Two-dimensional He: a lower bound from the local energy, built term by term

Electrons 1 and 2 move in the xy plane around a fixed nucleus of charge 2. Their distances from it are a and b, and from each other u, and ∇ acts on the coordinates of both. E is the ground-state energy. In atomic units
  H = −∇²/2 + V, with V = −2/a − 2/b + 1/u.
A large variational calculation gives E ≈ −11.8998 (computed), and the continuum starts at −8. The task is to prove a lower bound without a basis set.

Use Hylleraas's coordinates s = a + b, t = a − b and u. Let p = ab, and let c = (a² + b² − u²)/(2ab) be the cosine of the angle at the nucleus. So V = 1/u − 2s/p, and the configurations are |t| ≤ u ≤ s. The lowest state is unique and has no nodes, so it is a function of s, t and u that is even in t. With Δ = ∇²,
  |∇s|² = 2, |∇t|² = 2, |∇u|² = 2, ∇s·∇t = 0, ∇s·∇u = s(1 − c)/u, ∇t·∇u = t(1 + c)/u, Δs = s/p, Δt = −t/p, Δu = 2/u.

The local energy of φ = exp(−S) is
  W = Hφ/φ = V + ΔS/2 − |∇S|²/2.
For any state ψ of this form, integration by parts gives ⟨ψ|H − W|ψ⟩ = ∫|∇ψ − ψ∇φ/φ|²/2 ≥ 0, so E ≥ inf W (Barta's inequality). Here S must be finite inside the region. It may have cusps, but no kink across a surface, which would add a delta function to W. W is concave in the coefficients of S, so optimizing them is a convex problem with one constraint for each configuration, and only a few constraints are active. Adding a multiple of f to S changes W at the rate Δf/2 − ∇S·∇f. It can raise the best bound by at most its coefficient times the sum of these rates, weighted by the active constraints' Lagrange multipliers. Limits are for ε → 0⁺. Where W diverges, the constraint is that its leading coefficient is not negative, and the rates are those of that coefficient. The rates use the printed coefficients. Multipliers and optimized values are only computed. The multipliers add up to 1, apart from those where W diverges, and negligible ones are left out. “Proved” means that W ≥ the bound, with its denominators cleared, was verified rigorously for all configurations by Bernstein subdivision. Proved bounds are rounded down, and the gaps and their percentages come from the bounds and E as printed.

Start with S = αs + βu, for which
  W = (β + 1)/u − α² − β² − αβs(1 − c)/u + (α − 4)s/(2p).
With β = 0 and α = 4, E ≥ −16 is proved, which leaves a gap of 4.1 to the computed E.
At the optimum, the active constraints are:
  (1) s = 2/ε, t = 1/ε, u = 1/ε (both far away, in line on the same side of the nucleus): W → −α² − β², multiplier 1
  (2) s = 0.5 + ε, t = 0.5, u = 0.5 (electron 2 at the nucleus, in line on the same side of the nucleus): εW → α − 4, multiplier 8

Each new term comes from a scan of simple ones, with constants sized from the variational wave function. Every candidate in turn is added, with all the coefficients roughly optimized, and one is picked by how much of the gap it closes, with a penalty for a long Δf. The other candidates shown are sampled afterwards, favouring those that gain, but leaving out any that beat it or nearly tie. Pairs of the candidates shown are tried too, though some may be skipped. A pair is kept only if it looks clearly better than those tried that include the term picked and have no tiny coefficient. The search also tries dropping a term that it added earlier, or changing any constant in it. These tries are reported only when they are adopted.

Round 1. About 80 candidates are tried for a term γf, including these:
  f = st²/(s² + t²), Δf = 4s(s⁴ − 7s²t² + 4t⁴)/((s² + t²)²(s² − t²)).
  f = t²/u, Δf = −2t²(1 + 2c)/u³ + 4/u − 2t²/(up).
  f = u³/(0.2 + s)², Δf = 18u/(0.2 + s)² − 12su(1 − c)/(0.2 + s)³ − 2su³/(p(0.2 + s)³) + 12u³/(0.2 + s)⁴.
  f = s², Δf = 4 + 2s²/p. It makes ε²W → −4γ² at s = 1/ε + 1, t = 0.5, u = 1, so γ = 0.
  f = ln(1 + a) + ln(1 + b), Δf = 1/(a(1 + a)) − 1/(1 + a)² + 1/(b(1 + b)) − 1/(1 + b)².
  f = t²/(0.05 + t²), Δf = 4/(0.05 + t²) − 2t²/(p(0.05 + t²)) − 20t²/(0.05 + t²)² + 2t⁴/(p(0.05 + t²)²) + 16t⁴/(0.05 + t²)³.
With all the coefficients optimized again:
  f | rates at (1), (2) | weighted sum | best γ | bound
  st²/(s² + t²) | 0.96, −0.5 | −3.0 | −0.33 | −15.1
  t²/u | 0, −2 | −16 | −0.14 | −14.0
  u³/(0.2 + s)² | 2, −0.73 | −3.8 | no gain (meaning under about 1% of what is left to gain)
  ln(1 + a) + ln(1 + b) | 0, 1 | 8 | 1.9 | −13.8
  t²/(0.05 + t²) | 0, −0.56 | −4.5 | no gain
Keep ln(1 + a) + ln(1 + b), so that S = αs + βu + γ(ln(1 + a) + ln(1 + b)).
With γ = 2, β = −0.09 and α = 2.1, E ≥ −13.88 is proved, which leaves a gap of 2.0.
At the optimum, the active constraints are:
  (1) s = 0.69, t = 0.56, u = 0.56 (in line on the same side of the nucleus): multiplier 0.66
  (2) s = 0.43, t = 0.15, u = 0.43 (in line on opposite sides of the nucleus): multiplier 0.34
Constraint (1) lies on u = t, where
  W = (β + 1)/t + γ/((1 + 0.5s + 0.5t)(s + t)) − γ/(2(1 + 0.5s + 0.5t)²) + 2γ/((2 + s − t)(s − t)) − 2γ/(2 + s − t)² + 2(α − 4)s/(s² − t²) − (α + 0.5γ/(1 + 0.5s + 0.5t) + γ/(2 + s − t))² − (β + 0.5γ/(1 + 0.5s + 0.5t) − γ/(2 + s − t))².

Round 2. About 80 candidates are tried for a term δf, including these:
  f = t²/(0.1 + t²), Δf = 4/(0.1 + t²) − 2t²/(p(0.1 + t²)) − 20t²/(0.1 + t²)² + 2t⁴/(p(0.1 + t²)²) + 16t⁴/(0.1 + t²)³.
  f = t²/(0.3 + t²), Δf = 4/(0.3 + t²) − 2t²/(p(0.3 + t²)) − 20t²/(0.3 + t²)² + 2t⁴/(p(0.3 + t²)²) + 16t⁴/(0.3 + t²)³.
  f = t²/(0.5 + u)², Δf = 4/(0.5 + u)² − 2t²/(p(0.5 + u)²) − 4t²(3 + 2c)/(u(0.5 + u)³) + 12t²/(0.5 + u)⁴.
  f = t²/u.
With all the coefficients optimized again:
  f | rates at (1), (2) | weighted sum | best δ | bound
  t²/(0.1 + t²) | −6.3, 0.25 | −4.1 | no gain
  t²/(0.3 + t²) | −7.1, 2.7 | −3.8 | −0.11 | −13.69
  t²/(0.5 + u)² | −7.9, 2.2 | −4.5 | −0.23 | −13.21
  t²/u | −15, 4.7 | −8.3 | −0.15 | −13.01
Keep t²/u, so that S = αs + βu + γ(ln(1 + a) + ln(1 + b)) + δt²/u.
With δ = −0.15, γ = 0.7, β = −0.3 and α = 3.13, E ≥ −13.03 is proved, which leaves a gap of 1.1.
At the optimum, the active constraints are:
  (1) s = 1.26, t = 1, u = 1 (in line on the same side of the nucleus): multiplier 0.45
  (2) s = 0.202, t = 0.085, u = 0.202 (in line on opposite sides of the nucleus): multiplier 0.3
  (3) s = 0.459, t = 0.257, u = 0.374 (91° apart as seen from the nucleus): multiplier 0.25
Constraint (2) lies on s = u, where
  W = δt²/u³ + (β + 2δ + 1)/u + γ/((1 + 0.5t + 0.5u)(t + u)) − γ/(2(1 + 0.5t + 0.5u)²) + 2γ/((2 − t + u)(u − t)) − 2γ/(2 − t + u)² − 4δt²/(u(u² − t²)) + 2(α − 4)u/(u² − t²) − (α + β − δt²/u² + 0.5γ/(1 + 0.5t + 0.5u) + γ/(2 − t + u))² − (2δt/u + 0.5γ/(1 + 0.5t + 0.5u) − γ/(2 − t + u))².

Round 3. About 80 candidates are tried for a term ηf, including these:
  f = t⁴/(0.2 + s)³, Δf = 24t²/(0.2 + s)³ − 4t⁴/(p(0.2 + s)³) − 3st⁴/(p(0.2 + s)⁴) + 24t⁴/(0.2 + s)⁵.
  f = u²/(0.2 + s), Δf = 8/(0.2 + s) − 4s(1 − c)/(0.2 + s)² − su²/(p(0.2 + s)²) + 4u²/(0.2 + s)³.
  f = t⁴/(0.5 + s)³, Δf = 24t²/(0.5 + s)³ − 4t⁴/(p(0.5 + s)³) − 3st⁴/(p(0.5 + s)⁴) + 24t⁴/(0.5 + s)⁵.
  f = t²u/(0.2 + s)², Δf = 2t²(3 + 2c)/(u(0.2 + s)²) + 4u/(0.2 + s)² − 2t²u/(p(0.2 + s)²) + 4st²(c − 1)/(u(0.2 + s)³) − 2st²u/(p(0.2 + s)³) + 12t²u/(0.2 + s)⁴.
With all the coefficients optimized again:
  f | rates at (1), (2), (3) | weighted sum | best η | bound
  t⁴/(0.2 + s)³ | 4.7, 1.2, 2.6 | 3.1 | 0.021 | −12.95
  u²/(0.2 + s) | 6.4, −2.1, 0.59 | 2.4 | 0.19 | −12.70
  t⁴/(0.5 + s)³ | 2.2, 0.22, 0.75 | 1.2 | 0.020 | −12.98
  t²u/(0.2 + s)² | 5.0, 1.1, 1.4 | 2.9 | 0.038 | −12.91
Keep u²/(0.2 + s), so that S = αs + βu + γ(ln(1 + a) + ln(1 + b)) + δt²/u + ηu²/(0.2 + s).
With η = 0.2, δ = −0.13, γ = 1, β = −0.59 and α = 2.94, E ≥ −12.73 is proved, which leaves a gap of 0.83.
At the optimum, the active constraints are:
  (1) s = 0.41, t = 0.27, u = 0.41 (in line on opposite sides of the nucleus): multiplier 0.48
  (2) s = 0.9, t = 0.58, u = 0.58 (in line on the same side of the nucleus): multiplier 0.44
  (3) s = 0.47, t = 0, u = 0.14 (35° apart as seen from the nucleus): multiplier 0.08
  (4) s = ε, t = 0, u = ε (both at the nucleus, in line on opposite sides of the nucleus): εW → 2α + β + 2γ + 2δ − 7, multiplier 0.31
  (5) s = 1/ε + ε, t = 1/ε, u = 1/ε (electron 2 at the nucleus, electron 1 far away, in line on the same side of the nucleus): εW → α + γ − 2δ − η − 4, multiplier 0.22
Constraint (3) lies on t = 0, where
  W = 2(α − 4)/s + (β + 2δ + 1)/u + 2γ/(s(1 + 0.5s)) − γ/(1 + 0.5s)² + 4η/(0.2 + s) − 6ηu²/(s(0.2 + s)²) + 2ηu²/(0.2 + s)³ − (s² − u²)(β + 2ηu/(0.2 + s))²/s² − (α + βu/s + γ/(1 + 0.5s) + 2ηu²/(s(0.2 + s)) − ηu²/(0.2 + s)²)².

Round 4. About 80 candidates are tried for a term ζf, including these:
  f = su²/(2 + s² + t²).
  f = ln(0.2 + s²), Δf = 4/(0.2 + s²) + 2s²/(p(0.2 + s²)) − 8s²/(0.2 + s²)².
  f = u³/(0.5 + s)², Δf = 18u/(0.5 + s)² − 12su(1 − c)/(0.5 + s)³ − 2su³/(p(0.5 + s)³) + 12u³/(0.5 + s)⁴.
  f = s²/(0.2 + s), Δf = 4/(0.2 + s) + 2s²/(p(0.2 + s)) − 8s/(0.2 + s)² − s³/(p(0.2 + s)²) + 4s²/(0.2 + s)³.
  f = u²/(2 + u), Δf = 8/(2 + u) − 10u/(2 + u)² + 4u²/(2 + u)³.
  f = u/(2 + s), Δf = 2/(u(2 + s)) − 2s(1 − c)/(u(2 + s)²) − su/(p(2 + s)²) + 4u/(2 + s)³.
  f = s². It makes ε²W → −4ζ² at s = 1/ε + 1, t = 0.5, u = 1, so ζ = 0.
With all the coefficients optimized again:
  f | rates at (1), (2), (3), (4), (5) | weighted sum | best ζ | bound
  su²/(2 + s² + t²) | 0.38, 1.0, 0.80, 0, 0.5 | 0.80 | 0.24 | −12.58
  ln(0.2 + s²) | 4.4, −7.3, −6.8, 0, 0 | −1.6 | −0.016 | −12.69
  u³/(0.5 + s)² | −2.1, 4.1, 1.2, 0, −2 | 0.45 | no gain
  s²/(0.2 + s) | 1.9, −3.2, −2.4, 0, 1 | −0.47 | −0.037 | −12.69
  u²/(2 + u) | −0.80, 1.7, 1.6, 0, 0 | 0.49 | 0.31 | −12.62
  u/(2 + s) | −2.2, 1.3, 2.4, 0.5, 0 | −0.14 | −0.39 | −12.67
Keep su²/(2 + s² + t²), so that S = αs + βu + γ(ln(1 + a) + ln(1 + b)) + δt²/u + ηu²/(0.2 + s) + ζsu²/(2 + s² + t²).
With ζ = 0.24, η = 0.2, δ = −0.116, γ = 1.2, β = −0.63 and α = 2.74, E ≥ −12.61 is proved, which leaves a gap of 0.71.
At the optimum, the active constraints are:
  (1) s = 0.604, t = 0.388, u = 0.424 (43° apart as seen from the nucleus): multiplier 0.51
  (2) s = 0.888, t = 0.732, u = 0.888 (in line on opposite sides of the nucleus): multiplier 0.33
  (3) s = 0.34, t = 0, u = 0.13 (45° apart as seen from the nucleus): multiplier 0.11
  (4) s = 0.4, t = 0.27, u = 0.4 (in line on opposite sides of the nucleus): multiplier 0.05
  (5) s = ε, t = 0, u = ε (both at the nucleus, in line on opposite sides of the nucleus): εW → 2α + β + 2γ + 2δ − 7, multiplier 0.37

Round 5. About 80 candidates are tried for a term κf, including these:
  f = st²/(2 + s² + t²), Δf = 4s/(2 + s² + t²) − st²/(p(2 + s² + t²)) − 32st²/(2 + s² + t²)² − 2s³t²/(p(2 + s² + t²)²) + 2st⁴/(p(2 + s² + t²)²) + 16s³t²/(2 + s² + t²)³ + 16st⁴/(2 + s² + t²)³.
  f = st²/(0.5 + s² + t²), Δf = 4s/(0.5 + s² + t²) − st²/(p(0.5 + s² + t²)) − 32st²/(0.5 + s² + t²)² − 2s³t²/(p(0.5 + s² + t²)²) + 2st⁴/(p(0.5 + s² + t²)²) + 16s³t²/(0.5 + s² + t²)³ + 16st⁴/(0.5 + s² + t²)³.
  f = u³/(2 + s)³, Δf = 18u/(2 + s)³ − 18su(1 − c)/(2 + s)⁴ − 3su³/(p(2 + s)⁴) + 24u³/(2 + s)⁵.
  f = u²/(s + u), Δf = 2(4s³ − s²u − 2su² − 3t²u)/((s + u)²(s² − t²)).
  f = u²/(0.5 + s), Δf = 8/(0.5 + s) − 4s(1 − c)/(0.5 + s)² − su²/(p(0.5 + s)²) + 4u²/(0.5 + s)³.
  f = u²/(2 + s), Δf = 8/(2 + s) − 4s(1 − c)/(2 + s)² − su²/(p(2 + s)²) + 4u²/(2 + s)³.
With all the coefficients optimized again:
  f | rates at (1), (2), (3), (4), (5) | weighted sum | best κ | bound
  st²/(2 + s² + t²) | −0.23, −1.6, 0.32, −0.19, 0 | −0.62 | −0.43 | −12.45
  st²/(0.5 + s² + t²) | −0.90, −2.9, 1.1, −1.0, 0 | −1.3 | −0.30 | −12.40
  u³/(2 + s)³ | 0.21, −0.51, 0.081, −0.067, 0 | −0.056 | −0.87 | −12.55
  u²/(s + u) | 2.4, −4.3, 4.8, −3.8, 0.25 | 0.24 | 0.18 | −12.55
  u²/(0.5 + s) | 3.6, −7.2, 4.0, −3.6, 0 | −0.28 | −0.11 | −12.56
  u²/(2 + s) | 1.45, −3.19, 1.48, −0.922, 0 | −0.20 | −0.31 | −12.55
Keep st²/(0.5 + s² + t²), so that S = αs + βu + γ(ln(1 + a) + ln(1 + b)) + δt²/u + ηu²/(0.2 + s) + ζsu²/(2 + s² + t²) + κst²/(0.5 + s² + t²).
With κ = −0.3, ζ = 0.3, η = 0.2, δ = −0.08, γ = 1, β = −0.603 and α = 2.884, E ≥ −12.42 is proved, which leaves a gap of 0.52.

In all, S = 2.884s − 0.603u + ln(1 + a) + ln(1 + b) − 0.08t²/u + 0.2u²/(0.2 + s) + 0.3su²/(2 + s² + t²) − 0.3st²/(0.5 + s² + t²)
gives E ≥ −12.42. The gap is 13% of the first one, and 13% of the binding energy. Optimized, all the terms give −12.40, and leaving out one that was added earlier would give:
  without ln(1 + a) + ln(1 + b): −13.9
  without t²/u: −12.89
  without u²/(0.2 + s): −12.69
  without su²/(2 + s² + t²): −12.64